Random springs in a harmonic Lieb lattice: the zero-point energy

Atoms of mass 1 on the infinite Lieb lattice (A sites at the corners of squares and B sites on their edges) have one displacement x each. An A site (1/3 of all) has 4 neighbours, and a B site has 2 neighbours. A bond costs ½K(x_i − x_j)², with K = 1. Independently, with probability 1/2, each bond has its stiffness multiplied by 1/4.
Bound the quantum ground-state energy per atom, e, with ħ = 1.

Bounds and ranges, including those in percent, are rounded outwards (lower ends down, upper ends up). Gaps and other percentages come from the printed bounds.

Let ξ = 1 or 1/4 be the factor on a bond's stiffness, so that ξ_k = ⟨ξᵏ⟩ = 5/8, 17/32, 65/128, 257/512, 1025/2048. With D the force-constant matrix in mass-weighted coordinates, e = ½ tr √D per atom. This is 0.75734 to 0.75739 if every ξ = 1, and 0.37867 to 0.37870 if every ξ = 1/4. It is jointly concave in the ξ's and, as a trace norm, jointly convex in their square roots. By Jensen's inequality, the uniform crystal with ξ = 5/8 gives e ≤ 0.5988, and that with ξ = 9/16 = ⟨√ξ⟩² gives e ≥ 0.5680. The latter is also the energy of two pure domains, up to rounding.

At most μ₀ = 1 mode per atom can have ω > 0. The moments μ_k = tr Dᵏ per atom are sums over closed walks on the springs. Staying on one has the weight K(1/m_i + 1/m_j), and stepping to another at the same atom ±K/m. Using one bond j times brings a factor ξ_j:
μ₁ = (8/3)ξ₁ = 5/3
μ₂ = (16/3)ξ₂ + (16/3)ξ₁² = 59/12
μ₃ = (32/3)ξ₃ + 32ξ₁ξ₂ + 8ξ₁³ = 3455/192
μ₄ = (64/3)ξ₄ + (256/3)ξ₁ξ₃ + 48ξ₂² + 96ξ₁²ξ₂ + 8ξ₁⁴ = 111331/1536
μ₅ = (128/3)ξ₅ + (640/3)ξ₁ξ₄ + (800/3)ξ₂ξ₃ + 320ξ₁²ξ₃ + 360ξ₁ξ₂² + 160ξ₁³ξ₂ = 946025/3072

Now 2e sums ω over the modes, and μ_k sums ω²ᵏ. By Hölder's inequality, e ≤ ½√(μ₀μ₁) ≤ 0.6455 and e ≥ ½√(μ₁³/μ₂) ≥ 0.4851. Polynomials that are nonnegative for ω ≥ 0 and have no odd power beyond ω, summed over the modes, do better:
(ω − 1)²(ω − 2)²(ω² + 6ω + 11) = ω⁶ − 12ω⁴ + 75ω² − 108ω + 44 ≥ 0, so 216e ≤ 44μ₀ + 75μ₁ − 12μ₂ + μ₃, or e ≤ 0.5926.
ω(ω − 1)²(ω − 2)²(11ω³ + 66ω² + 139ω + 108) = 11ω⁸ − 114ω⁶ + 411ω⁴ − 740ω² + 432ω ≥ 0, so 864e ≥ 740μ₁ − 411μ₂ + 114μ₃ − 11μ₄, or e ≥ 0.5401.

Such polynomials with n double roots need the moments up to μ_2n, and the best roots are Gauss nodes. The moments are exact, from an expansion in the fluctuations of ξ with the listed number of terms.
n | μ_2n/μ_(2n−1) | terms | e ≥ | e ≤ | gap/upper bound | seconds from n − 1 to n
2 | 4.03 | 115 | 0.546 | 0.591 | 7.6% | 0.004
3 | 4.40 | 547 | 0.5630 | 0.5829 | 3.4% | 0.006
4 | 4.62 | 2510 | 0.5702 | 0.5802 | 1.7% | 0.01
5 | 4.78 | 11146 | 0.5737 | 0.5793 | 0.97% | 0.04
6 | 4.90 | 48622 | 0.5751 | 0.5788 | 0.64% | 0.3
8 | 5.06 | 902236 | 0.57662 | 0.57828 | 0.29% | 5
9 | 5.12 | 3835178 | 0.57696 | 0.57817 | 0.21% | 31
In all, 0.57696 ≤ e ≤ 0.57817.

The random mixture lies 1.5% to 1.8% above two pure domains. At other probabilities, with n = 8:
probability | μ₁ | μ₂ | e ≥ | e ≤ | excess over domains
0.1 | 37/15 | 2819/300 | 0.72254 | 0.72353 | 0.4% to 0.6%
0.25 | 13/6 | 365/48 | 0.66944 | 0.67071 | 1.0% to 1.3%
0.75 | 7/6 | 125/48 | 0.47904 | 0.48089 | 1.1% to 1.6%
0.9 | 13/15 | 419/300 | 0.41857 | 0.42029 | 0.4% to 1.0%